A gap by homotopy, when a simple bound is too crude: 6 electrons in 5 orbitals of the molecule N=C(O)F with its N–H5 bond stretched to 1.15 Å

The molecule CH₂FNO (SMILES N=C(O)F), with its N–H5 bond stretched from 1.01 to 1.15 Å. Bond lengths in Å: N–C 1.24. We keep 6 electrons in 5 delocalized RHF/cc-pVDZ orbitals, named by their main parts, and freeze the other 26. Filled in the mean field: 1 = σ(N–H5) + sp(N), 2 = σ(N–H5) − sp(N), 3 = π(N–C). Empty: 4 = π*(N–C), 5 = σ*(N–H5).
H = Σ h_pq E_pq + ½ Σ (pq|rs) (E_pq E_rs − δ_qr E_ps), where E_pq = a†_p↑ a_q↑ + a†_p↓ a_q↓. It is defined by these rounded integrals, in millihartree, with h_pq = h_qp and (pq|rs) = (qp|rs) = (rs|pq). Any others are small, and are set to zero.
h11 = −3434, h22 = −3096, h33 = −2894, h44 = −2198, h55 = −2420, h12 = 74, h15 = −477, h25 = −213, h34 = −510
(11|11) = 707, (11|22) = 549, (11|33) = 472, (11|44) = 404, (11|55) = 622, (22|22) = 623, (22|33) = 495, (22|44) = 430, (22|55) = 494, (33|33) = 539, (33|44) = 494, (33|55) = 426, (44|44) = 528, (44|55) = 366, (55|55) = 642
(12|12) = 84, (13|13) = 40, (14|14) = 32, (15|15) = 135, (23|23) = 27, (24|24) = 18, (25|25) = 65, (34|34) = 136, (35|35) = 15, (45|45) = 12
(11|12) = 14, (11|15) = 99, (11|25) = −5, (11|34) = 138, (22|12) = −59, (22|15) = 91, (22|25) = 66, (22|34) = 116, (33|12) = −21, (33|15) = 96, (33|25) = 59, (33|34) = 55, (44|12) = −19, (44|15) = 80, (44|25) = 50, (44|34) = −23, (55|12) = 55, (55|15) = 24, (55|25) = −24, (55|34) = 109
(12|15) = −40, (12|25) = −23, (12|34) = −22, (13|14) = 34, (13|23) = −13, (13|24) = −14, (13|35) = 18, (13|45) = 17, (14|23) = −13, (14|24) = −14, (14|35) = 16, (14|45) = 16, (15|25) = 59, (15|34) = 49, (23|24) = 19, (23|35) = 1, (23|45) = −1, (24|35) = −1, (24|45) = −3, (25|34) = 13, (35|45) = 13

The aim is a proved window on the lowest singlet level of one symmetry, starting from an operator below H whose levels can be written down. The exact low levels and their states were computed first, by diagonalization. No proof relies on them, but they were used to pose the problem, and help to choose the symmetry, where to start, which bounds to try or keep and when to stop. A ket such as |22ud0⟩ is the normalized, spin-adapted configuration with those occupations n1, n2, …, where u and d are single electrons that raise and lower the running spin by ½ (Condon–Shortley phases, creators in orbital order). Numbers are shown rounded, so 0.00 need not be exactly zero, and bounds are rounded outwards. Any number whose inputs aren't all shown comes from unrounded values, and a list of the lowest or largest may stop within a tie.

Setting up
Every term of H conserves the parity of n3 + n4. E₁ ≤ E₂ ≤ … are the levels of H on the 28 singlet configurations of 6 electrons with n3 + n4 even.
Measure energies from ⟨22200|H|22200⟩ = 2h11 + 2h22 + 2h33 + (11|11) + (22|22) + (33|33) + 4(11|22) + 4(11|33) + 4(22|33) − 2(12|12) − 2(13|13) − 2(23|23) = −2·3434 − 2·3096 − 2·2894 + 707 + 623 + 539 + 4·549 + 4·472 + 4·495 − 2·84 − 2·40 − 2·27 = −11217. The mean field of |22200⟩, F_pq = h_pq + Σ_r n_r [(pq|rr) − ½(pr|rq)], has F11 = −809, F22 = −496, F33 = −488, F44 = 272 and F55 = 449, with the rest at most 1 in size.
The lowest diagonal energies:
  |22200⟩ at 0
  ⟨22ud0|H|22ud0⟩ = F44 − F33 − (33|44) + 2(34|34) = 272 + 488 − 494 + 2·136 = 538 (π → π*)
  ⟨2u20d|H|2u20d⟩ = F55 − F22 − (22|55) + 2(25|25) = 449 + 496 − 494 + 2·65 = 581
  |2udud⟩ at 878

A trial state for E₁
Let ψ be the normalized lowest state in a trial space of selected configurations, with the mean μ (an upper bound), the residual r = (H − μ)ψ and the variance σ² = |r|². Select |22200⟩. Then μ = 0.0 and σ² = 58100. Adding a configuration f, with residual r and Δ = H_ff − μ, should lower μ by the second-order gain √(Δ²/4 + r²) − Δ/2 ≈ r²/Δ. Each addition cancels its share of σ², but brings new residuals.
Candidates to add:
  |22020⟩ (π² → π*²): r = 136, Δ = 883, gain 20, share 32%
  |20202⟩: r = 65, Δ = 1309, gain 3.2, share 7%
  |u2udd⟩: r = 57, Δ = 1335, gain 2.4, share 6%
  |u2dud⟩: r = −65, Δ = 1121, gain 3.8, share 7%
  |ud202⟩: r = −83.4, Δ = 1446, gain 4.8, share 12%
  |02202⟩: r = 135, Δ = 1647, gain 11, share 31%
Add all but |u2udd⟩ and |u2dud⟩, the best four of these for μ. Then μ = −39.4 and σ² = 8400. Choosing by gain gives μ = −39.2, σ² = 8870. If the first level is E and the second is at least β > μ, then ⟨(H − E)(H − β)⟩ ≥ 0 gives Temple's bound E ≥ μ − σ²/(β − μ), whose last term is the loss.

Dropping every square
For any occupations ν, put ρ_pp = n_p − ν_p and, for p < q, ρ_pq = E_pq + E_qp. With a and b running over these pairs, H = c + Σ u_a ρ_a + W, where W = ½ Σ (a|b) ρ_a ρ_b and u_pq = h_pq + Σ_r [ν_r (pq|rr) − ½(pr|rq)]. Any part of W with a positive definite matrix is a sum of squares and can be dropped, as in Onsager's argument.
Take ν from |22200⟩, so that u_pq = F_pq + ½ Σ_r (ν_r − 1)(pr|rq):
  u11 = −809 + ½(707 + 84 + 40 − 32 − 135) = −477
  u22 = −496 + ½(84 + 623 + 27 − 18 − 65) = −170.5
  u33 = −488 + ½(40 + 27 + 539 − 136 − 15) = −260.5
  u44 = 272 + ½(32 + 18 + 136 − 528 − 12) = 95
  u55 = 449 + ½(135 + 65 + 15 − 12 − 642) = 229.5
  u12 = 0 + ½(14 − 59 − 13 + 14 − 59) = −51.5
  u15 = 1 + ½(99 − 23 + 18 − 16 − 24) = 28
  u25 = 0 + ½(−40 + 66 + 1 + 3 + 24) = 27
  u34 = 0 + ½(34 + 19 + 55 + 23 − 13) = 59
There W has the mean ½ Σ (pq|pq)⟨ρ_pq²⟩ = 32 + 135 + 18 + 65 + 136 + 15 = 401, so c = −401. The matrix (a|b) is positive definite, by an exact check, so W ≥ 0. That leaves the one-electron operator 1415 + Σ u_pq E_pq. Rotating the orbitals within each symmetry to diagonalize u turns its diagonal into −486.9, −163.3, −270.0, 104.5 and 232.2. The lowest fillings in this sector:
  22200, one singlet: 1415 − 2·486.9 − 2·163.3 − 2·270.0 = −425.4
  22110, one singlet: −425.4 + 270.04 + 104.54 = −50.8
  21201, one singlet: −425.4 + 163.3 + 232.2 = −29.9
  20220, one singlet: −425.4 + 2·163.3 + 2·104.54 = 110.3
  12201, one singlet: −425.4 + 486.85 + 232.17 = 293.6
  22020, one singlet: −425.4 + 2·270.04 + 2·104.5 = 323.7
So E₁ ≥ −426, E₂ ≥ −51, E₄ ≥ 110 and E₅ ≥ 293. With β = −51, which isn't above μ, there's no bound yet.

Putting the squares back gradually
Call that one-electron operator B. As V = H − B ≥ 0, every level of H(s) = B + sV rises with s. So start from a level of B that is high enough, and raise s, so that the level below rises towards it. A lower bound on that level there holds for all larger s, which leaves one level fewer to follow (Goerisch's and Plum's homotopy).
The eigenvalues θ₁ ≤ θ₂ ≤ … of H in a trial space of selected configurations (Ritz values) bound the levels from above. Their unit vectors φ_k, with the largest coefficient positive, have residuals r_k = (H − θ_k)φ_k outside that space. Lehmann's bound is Temple's for m states at once. If level m + 1 is at least β > θ_m, then levels 1 to m are at least the eigenvalues, in order, of the matrix L_kl = θ_k δ_kl − r_k·r_l/√((β − θ_k)(β − θ_l)). For every s, select the 24 configurations with at most three electrons moved from |22200⟩. Each bound is L's top eigenvalue. At each stage, scan all the remaining s up to 1, in steps of 0.02, and take the one with the highest bound plus 15s, which favours long steps. The rows show that s, up to two others near it and the one nearest the estimate. The homotopy was run from each of B's levels 3 to 8, in each of two trial spaces. The run below was picked, among those of at most four stages that raise s at least twice, for a wide gap at a low cost. A run with more stages reached β = 223 (computed).
At s = 0, θ₄ = 110 belongs to 0.97|20220⟩ + 0.23|ud220⟩ + …, in which ⟨V⟩ = 956. So it should reach β = 293 near s = 183/956 = 0.19. From the scan:
  s = 0.04: θ₄ = 148.4, L44 = 148.37 − 18.2/145 = 148.2, level 4 ≥ 148
  s = 0.14: θ₄ = 241.9, L44 = 241.91 − 421.6/51.1 = 233.7, level 4 ≥ 233
  s = 0.16: θ₄ = 260.3, L44 = 260.3 − 554/32.7 = 243.4, level 4 ≥ 243
  s = 0.2: θ₄ = 296.9, too far
Take s = 0.16, so E₄ ≥ 243.
At s = 0.16, θ₃ = 72 belongs to 0.97|2u20d⟩ − 0.17|u220d⟩ + …, in which ⟨V⟩ = 612. So it should reach β = 243 near s = 0.16 + 171/612 = 0.44. From the scan:
  s = 0.32: θ₃ = 166.6, L33 = 166.6 − 15.4/76.4 = 166.4, level 3 ≥ 166
  s = 0.42: θ₃ = 222.1, L33 = 222.1 − 53.8/20.9 = 219.5, level 3 ≥ 219
  s = 0.44: θ₃ = 232.9, L33 = 232.9 − 70.1/10.1 = 225.96, level 3 ≥ 225
Take s = 0.44, so E₃ ≥ 225.
At s = 0.44, θ₂ = 205 belongs to 0.98|22ud0⟩ − 0.16|2u20d⟩ + …, in which ⟨V⟩ = 533. So it should reach β = 225 near s = 0.44 + 20/533 = 0.48. From the scan:
  s = 0.44: θ₂ = 204.9, L22 = 204.9 − 23.3/20.1 = 203.7, level 2 ≥ 203
  s = 0.46: θ₂ = 215.5, L22 = 215.49 − 24.9/9.51 = 212.9, level 2 ≥ 212
  s = 0.48: θ₂ = 226.0, too far
Take s = 0.46, so E₂ ≥ 212.

Closing the window on E₁
With β = 212, E₁ ≥ −39.4 − 8400/251 = −72.9. From here, aim for a window of at most 5 on E₁.

Improving the trial state for E₁
The largest |r| are 60 on |u2dud⟩, 36 on |u2udd⟩ and 30 on |02022⟩. Totals above each cut:
  above 30: three configurations, gain 4.4, share 69%
  above 20: five configurations, gain 4.9, share 82%
  above 10: 10 configurations, gain 6.1, share 96%
  above 5: 14 configurations, gain 6.3, share 99.2%
This step's goal is to bring the window on E₁ below 4.6. Of the cuts on |r| that were tried (50, 30, 20 and 10), take the highest that meets the goal. Add all above 10, and then any whose new residuals are above it, which takes the trial space from five to 16 configurations. Then μ = −45.35 and σ² = 284. So E₁ ≥ −45.348 − 284/257 = −46.46.

Result
So E₁ lies in [−46.46, −45.34], a window of 1.12. Diagonalization gives E₁ = −45.539 and E₂ = 471 (computed).

A second case: 6 electrons in 5 orbitals of the molecule N=C(O)F with its N–H5 bond stretched to 1.60 Å

The molecule CH₂FNO (SMILES N=C(O)F), with its N–H5 bond stretched from 1.01 to 1.60 Å. Bond lengths in Å: N–C 1.24. We keep 6 electrons in 5 localized RHF/cc-pVDZ orbitals, and freeze the other 26. Filled in the mean field: 1 = σ(N–H5), 2 = sp(N), 3 = π(N–C). Empty: 4 = π*(N–C), 5 = σ*(N–H5).
Now H has these integrals:
h11 = −2766, h22 = −3239, h33 = −2819, h44 = −2144, h55 = −2369, h12 = −139, h15 = −584, h25 = −68, h34 = −480
(11|11) = 539, (11|22) = 461, (11|33) = 415, (11|44) = 361, (11|55) = 532, (22|22) = 754, (22|33) = 510, (22|44) = 441, (22|55) = 458, (33|33) = 543, (33|44) = 497, (33|55) = 395, (44|44) = 529, (44|55) = 343, (55|55) = 571
(12|12) = 39, (13|13) = 17, (14|14) = 10, (15|15) = 175, (23|23) = 48, (24|24) = 40, (25|25) = 39, (34|34) = 138, (35|35) = 13, (45|45) = 10
(11|12) = 39, (11|15) = 40, (11|25) = 33, (11|34) = 87, (22|12) = 3, (22|15) = 166, (22|25) = 7, (22|34) = 152, (33|12) = −3, (33|15) = 131, (33|25) = 1, (33|34) = 55, (44|12) = −4, (44|15) = 109, (44|25) = 1, (44|34) = −22, (55|12) = 34, (55|15) = 3, (55|25) = 32, (55|34) = 95
(12|15) = 2, (12|25) = 37, (12|34) = 14, (13|14) = 11, (13|23) = 8, (13|24) = 9, (13|35) = 13, (13|45) = 11, (14|23) = 9, (14|24) = 9, (14|35) = 10, (14|45) = 9, (15|25) = 6, (15|34) = 50, (23|24) = 41, (23|35) = 6, (23|45) = 8, (24|35) = 7, (24|45) = 9, (25|34) = 14, (35|45) = 10

The aim is a proved window on the lowest singlet level of one symmetry, starting from an operator below H whose levels can be written down. Again the exact levels and states were used to pose the problem, and help to choose the symmetry, where to start, which bounds to try or keep and when to stop.

Setting up
Every term of H conserves the parity of n3 + n4. E₁ ≤ E₂ ≤ … are the levels of H on the 28 singlet configurations of 6 electrons with n3 + n4 even.
Measure energies from ⟨22200|H|22200⟩ = 2h11 + 2h22 + 2h33 + (11|11) + (22|22) + (33|33) + 4(11|22) + 4(11|33) + 4(22|33) − 2(12|12) − 2(13|13) − 2(23|23) = −2·2766 − 2·3239 − 2·2819 + 539 + 754 + 543 + 4·461 + 4·415 + 4·510 − 2·39 − 2·17 − 2·48 = −10476. The mean field of |22200⟩ has F11 = −531, F22 = −630, F33 = −491, F44 = 266, F55 = 174 and F12 = −111, with the rest at most 1 in size.
The lowest diagonal energies:
  |22200⟩ at 0
  ⟨2u20d|H|2u20d⟩ = F55 − F22 − (22|55) + 2(25|25) = 174 + 630 − 458 + 2·39 = 424 (sp(N) → σ*)
  ⟨u220d|H|u220d⟩ = F55 − F11 − (11|55) + 2(15|15) = 174 + 531 − 532 + 2·175 = 523 (σ → σ*)
  |22ud0⟩ at 536, |u2dud⟩ at 630

A trial state for E₁
Select |22200⟩. Then μ = 0.0 and σ² = 62300.
Candidates to add:
  |22020⟩ (π² → π*²): r = 138, Δ = 874, gain 21, share 31%
  |u2udd⟩: r = 69, Δ = 912, gain 5.2, share 8%
  |u2dud⟩: r = −60, Δ = 630, gain 5.7, share 6%
  |02202⟩ (σ² → σ*²): r = 175, Δ = 742, gain 39, share 49%
Add |22020⟩ and |02202⟩, the best two of these for μ. Then μ = −58.67 and σ² = 10100.

Dropping every square
Take ν from |22200⟩, so that u_pq = F_pq + ½ Σ_r (ν_r − 1)(pr|rq):
  u11 = −531 + ½(539 + 39 + 17 − 10 − 175) = −326
  u22 = −630 + ½(39 + 754 + 48 − 40 − 39) = −249
  u33 = −491 + ½(17 + 48 + 543 − 138 − 13) = −262.5
  u44 = 266 + ½(10 + 40 + 138 − 529 − 10) = 90.5
  u55 = 174 + ½(175 + 39 + 13 − 10 − 571) = −3
  u15 = 0 + ½(40 + 37 + 13 − 9 − 3) = 39
  u34 = 1 + ½(11 + 41 + 55 + 22 − 10) = 60.5
  u12 = −93.5, u25 = −14
There W has the mean ½ Σ (pq|pq)⟨ρ_pq²⟩ = 10 + 175 + 40 + 39 + 138 + 13 = 415, so c = −415. The matrix (a|b) is positive definite, by an exact check, so W ≥ 0. That leaves the one-electron operator 1260 + Σ u_pq E_pq. Rotating the orbitals within each symmetry to diagonalize u turns its diagonal into −390.2, −192.2, −272.6, 100.6 and 4.4. The lowest fillings in this sector:
  22200, one singlet: 1260 − 2·390.2 − 2·192.16 − 2·272.6 = −449.9
  21201, one singlet: −449.9 + 192.16 + 4.37 = −253.4
  22110, one singlet: −449.9 + 272.6 + 100.6 = −76.7
  20202, one singlet: −449.9 + 2·192.16 + 2·4.4 = −56.8
  12201, one singlet: −449.9 + 390.2 + 4.4 = −55.3
  22002, one singlet: −449.9 + 2·272.6 + 2·4.37 = 104.0
  21111, two singlets: −449.9 + 192.16 + 272.6 + 100.6 + 4.37 = 119.8
So E₁ ≥ −450, E₂ ≥ −254, E₅ ≥ −56 and E₆ ≥ 104. With β = −254, which isn't above μ, there's no bound yet.

Putting the squares back gradually
For every s, select the 24 configurations with at most three electrons moved from |22200⟩. The homotopy was run from each of B's levels 3 to 8, in each of two trial spaces. The run below was picked, among those of at most four stages that raise s at least twice, for a wide gap at a low cost.
At s = 0, θ₅ = −55 belongs to 0.79|u220d⟩ + 0.53|2u20d⟩ + …, in which ⟨V⟩ = 687. So it should reach β = 104 near s = 159/687 = 0.23. From the scan:
  s = 0.04: θ₅ = −19.5, L55 = −19.5 − 84.8/123.5 = −20.2, level 5 ≥ −21
  s = 0.12: θ₅ = 52.6, L55 = 52.6 − 50.3/51.4 = 51.6, level 5 ≥ 51
  s = 0.16: θ₅ = 87.7, L55 = 87.7 − 181/16.3 = 76.6, level 5 ≥ 76
  s = 0.24: θ₅ = 155.6, too far
Take s = 0.16, so E₅ ≥ 76.
At s = 0.16, θ₄ = 52 belongs to 0.65|u220d⟩ + 0.47|2u20d⟩ + …, in which ⟨V⟩ = 676. So it should reach β = 76 near s = 0.16 + 24/676 = 0.20. From the scan:
  s = 0.16: θ₄ = 51.9, L44 = 51.945 − 93.0/24.1 = 48.1, level 4 ≥ 48
  s = 0.18: θ₄ = 65.4, L44 = 65.44 − 133/10.56 = 52.8, the other entries lift the top eigenvalue to 53.1, level 4 ≥ 53
  s = 0.2: θ₄ = 78.9, too far
Take s = 0.18, so E₄ ≥ 53.
At s = 0.18, θ₃ = 34 belongs to 0.85|22ud0⟩ − 0.37|u220d⟩ + …, in which ⟨V⟩ = 559. So it should reach β = 53 near s = 0.18 + 19/559 = 0.21. From the scan:
  s = 0.18: θ₃ = 33.5, L33 = 33.5 − 30.7/19.5 = 31.9, level 3 ≥ 31
  s = 0.2: θ₃ = 44.6, L33 = 44.63 − 31.1/8.37 = 40.9, level 3 ≥ 40
  s = 0.22: θ₃ = 55.6, too far
Take s = 0.2, so E₃ ≥ 40.
At s = 0.2, θ₂ = −118 belongs to 0.82|2u20d⟩ − 0.53|u220d⟩ + …, in which ⟨V⟩ = 617. So it should reach β = 40 near s = 0.2 + 158/617 = 0.46. From the scan:
  s = 0.42: θ₂ = 6.5, L22 = 6.5 − 154/33.5 = 1.9, level 2 ≥ 1
  s = 0.44: θ₂ = 16.9, L22 = 16.89 − 202/23.1 = 8.1, level 2 ≥ 8
  s = 0.46: θ₂ = 27.1, L22 = 27.1 − 260/12.9 = 6.9, level 2 ≥ 6
  s = 0.48: θ₂ = 37.2, L22 = 37.22 − 328/2.78 = −80.8, level 2 ≥ −81
Take s = 0.44, so E₂ ≥ 8.

Closing the window on E₁
With β = 8, E₁ ≥ −58.67 − 10100/66.7 = −211. From here, aim for a window of at most 2 on E₁.

Improving the trial state for E₁
The largest |r| are 54 on |02022⟩, 48 on |u2dud⟩ and 36 on |u2udd⟩. Totals above each cut:
  above 20: six configurations, gain 8.3, share 88%
  above 10: 10 configurations, gain 9.5, share 96%
  above 5: 17 configurations, gain 9.8, share 99.6%
  above 0.5: 23 configurations, gain 9.8, share 100%
This step's goal is to bring the window on E₁ below 1.8. Of the cuts on |r| that were tried (50, 30, 20, 10 and 5), take the highest that meets the goal. Add all above 5, and then any whose new residuals are above it, which takes the trial space from three to 23 configurations. Then μ = −67.96 and σ² = 59.8. So E₁ ≥ −67.964 − 59.8/76.0 = −68.76.

Result
So E₁ lies in [−68.76, −67.96], a window of 0.8. Diagonalization gives E₁ = −68.005 and E₂ = 265 (computed).